A moment hierarchy for spins 3/2 on a heptagonal antiprism

All 14 sites have spin s = 3/2. H = Σ J Sᵢ·Sⱼ over 28 bonds:
J = 1 on the path 1–2–…–14, 1–7, 1–8, 1–9, 2–9, 2–10, 3–10, 3–11, 4–11, 4–12, 5–12, 5–13, 6–13, 6–14, 7–14, 8–14
It has 2.7×10⁸ states and 28 site symmetries. Enclose its ground-state energy E₀.

Bounds are rounded outwards (lower ones down, upper ones up), and μ is rounded up. Gaps and percentages come from the printed bounds.

Luttinger–Tisza. The matrix J has det(x − J) = x(x − 4)(x³ + 2x² − x − 1)²(x³ − 7x − 7)². Its lowest eigenvalue is about −2.2470 (2-fold), so J + μ ⪰ 0 for μ = 2.247. Then H + ½Σ μSᵢ² is a sum of squares, and E₀ ≥ −½Σ μ s(s+1) = −½(14×2.247×3.75) ≥ −58.984. With s² instead, unentangled states have ⟨H⟩ ≥ −35.391.

Or split H into solvable pieces and their symmetry images, and add up the minima. S(A) sums the spins on the sites A:
  0.25 S₁·S(2,7) ≥ −0.25×(3/2)×(3 + 1) = −1.5 [14 images]
  0.25 S(1,2,9)² ≥ 0.25×(1/2)×(3/2) = 0.1875 [14 images]
Pairs in several pieces get their full J: 0.5 + 2×0.25 = 1 on 1–2; 2×0.5 = 1 on 1–8 (and pairs equivalent by symmetry). Subtract the squares' s(s+1) terms, 10.5×3.75 = 39.375. So E₀ ≥ −14×1.5 + 14×0.1875 − 39.375 = −57.75. Luttinger–Tisza's optimum would make 0.25 S₁·S(2,7) ≈ −1.69, below its minimum.

From above, couple spins of sizes a and b to c (a ⊗ b → c), step by step. In a coupled state Sᵢ acts as gᵢS(A) (projection theorem), with g = 1 at first. Joining A to B adds the energy K times the product S(A)·S(B), where K = Σ J gᵢgⱼ over the bonds between them:
  Align S(1,10) to 3: g = 1/2.
  Align S(2,11) to 3: g = 1/2.
  Align S(3,12) to 3: g = 1/2.
  Align S(4,13) to 3: g = 1/2.
  Align S(5,14) to 3: g = 1/2.
  Align S(6,8) to 3: g = 1/2.
  S(6,8) with S₇, 3 ⊗ 3/2 → 3/2: product (3.75 − 12 − 3.75)/2 = −6, K = 2×1×(1/2) = 1, energy −6; g scales by (12 − 6)/3.75 = 8/5 and −3/5.
  S(5,14) with S(6,7,8), 3 ⊗ 3/2 → 3/2: product (3.75 − 12 − 3.75)/2 = −6, K = 3×1×(1/2)×(4/5) + 1×(−3/5)×(1/2) = 0.9, energy −5.4; g scales by (12 − 6)/3.75 = 8/5 and −3/5.
  S(1,10) with S₉, 3 ⊗ 3/2 → 3/2: product (3.75 − 12 − 3.75)/2 = −6, K = 2×1×(1/2) = 1, energy −6; g scales by (12 − 6)/3.75 = 8/5 and −3/5.
  S(4,13) with S(5,6,7,8,14), 3 ⊗ 3/2 → 3/2: product (3.75 − 12 − 3.75)/2 = −6, K = 3×1×(1/2)×(4/5) + 1×(−12/25)×(1/2) = 0.96, energy −5.76; g scales by (12 − 6)/3.75 = 8/5 and −3/5.
  S(1,9,10) with S(2,11), 3/2 ⊗ 3 → 3/2: product (3.75 − 3.75 − 12)/2 = −6, K = 3×1×(1/2)×(4/5) + 1×(−3/5)×(1/2) = 0.9, energy −5.4; g scales by (3.75 − 6)/3.75 = −3/5 and 8/5.
  S(1,2,9,10,11) with S(4…8,13,14), 3/2 ⊗ 3/2 → 3: product (12 − 3.75 − 3.75)/2 = 2.25, K = 1×(−12/25)×(−27/125) + 1×(−12/25)×(36/125) + 1×(36/125)×(9/25) + 1×(4/5)×(4/5) = 2216/3125, energy 4986/3125; g scales by 1/2 and 1/2.
  S(1,2,4…11,13,14) with S(3,12), 3 ⊗ 3 → 0: product (0 − 12 − 12)/2 = −12, K = 6×1×(2/5)×(1/2) + 2×1×(−6/25)×(1/2) = 0.96, energy −11.52.
So E₀ ≤ −2×6 − 2×5.4 − 5.76 + 4986/3125 − 11.52 < −38.484, with S = 0.

Matrix-product states of spin 0 keeping 10, 30, 100 and 300 multiplets (9 s) certify E₀ ≤ −42.380, −43.846, −44.083 and −44.092. From below, minimize ⟨H⟩ over moments that obey ⟨O†O⟩ ≥ 0 for O in a growing span of operators, and two commutator conditions that any ground state meets. Quadratics are Sᵢ·Sⱼ, Sᵢ×Sⱼ and the symmetric traceless tensors SᵢᵃSⱼᵇ (also with i = j). Gaps are relative to the best trial energy, −44.092:
  the identity and the 14 spins, which is Luttinger–Tisza with the best μ (7 moments, <0.1 s): E₀ ≥ −58.984, gap 34%
  + quadratics on the 28 bonds (77 moments, <0.1 s): E₀ ≥ −45.791, gap 3.9%
  + quadratics on 56 pairs within distance 2 (168 moments, 0.2 s): E₀ ≥ −45.527, gap 3.3%
  + quadratics on all 91 pairs (194 moments, 0.3 s): E₀ ≥ −45.267, gap 2.7%
  + ⟨[H, Sᵢ·Sⱼ×Sₖ]⟩ = 0 (194 moments, 0.2 s): E₀ ≥ −45.232, gap 2.6%
  + ⟨[O†, [H, O]]⟩ ≥ 0 (194 moments, 1 s): E₀ ≥ −45.030, gap 2.1%
  + Sᵢ(Sⱼ·Sₖ) and Sᵢ·Sⱼ×Sₖ on connected sites (1063 moments, 4 s): E₀ ≥ −44.399, gap 0.70%
So −3.1714 ≤ E₀/14 ≤ −3.1494. Entanglement gains at least −35.391 + 44.092 = 8.701, and the enclosure's width, 0.307, is 3.5% of that.

The quadratics gain 13.717 in reaching −45.267. That bound falls to −46.565 (9% of the gain lost) without Sᵢ·Sⱼ, falls to −53.497 (60% of the gain lost) without Sᵢ×Sⱼ and falls to −45.282 (under 1% of the gain lost) without the tensors.

Uncertified mean ⟨Sᵢ·Sⱼ⟩ in the last relaxation (trial state in brackets):
  distance 1: −2.51 (−2.49) on 14 pairs like 1–2, −0.66 (−0.66) on 14 pairs like 1–8
  distance 2: 1.22 (1.21) on 14 pairs like 1–3, 1.30 (1.29) on 14 pairs like 1–10
  distance 3: −0.41 (−0.42) on 14 pairs like 1–4, −1.69 (−1.69) on 14 pairs like 1–11
  distance 4: 1.75 (1.75) on 7 pairs like 1–12
The pieces' gap of 31% arises as the trial state's unrounded correlations give 0.25 S₁·S(2,7) ≈ −1.25 against −1.5 and 0.25 S(1,2,9)² ≈ 0.91 against 0.1875.

With ⟨H⟩ at most the trial energy, quadratics and commutators certify that in any ground state ⟨Sᵢ·Sⱼ⟩, averaged over the 14 pairs like 1–8, is in [−0.93, −0.51], out of [−3.75, 2.25]. Likewise S(S+1) ≤ 4.4, so the total spin is at most 1.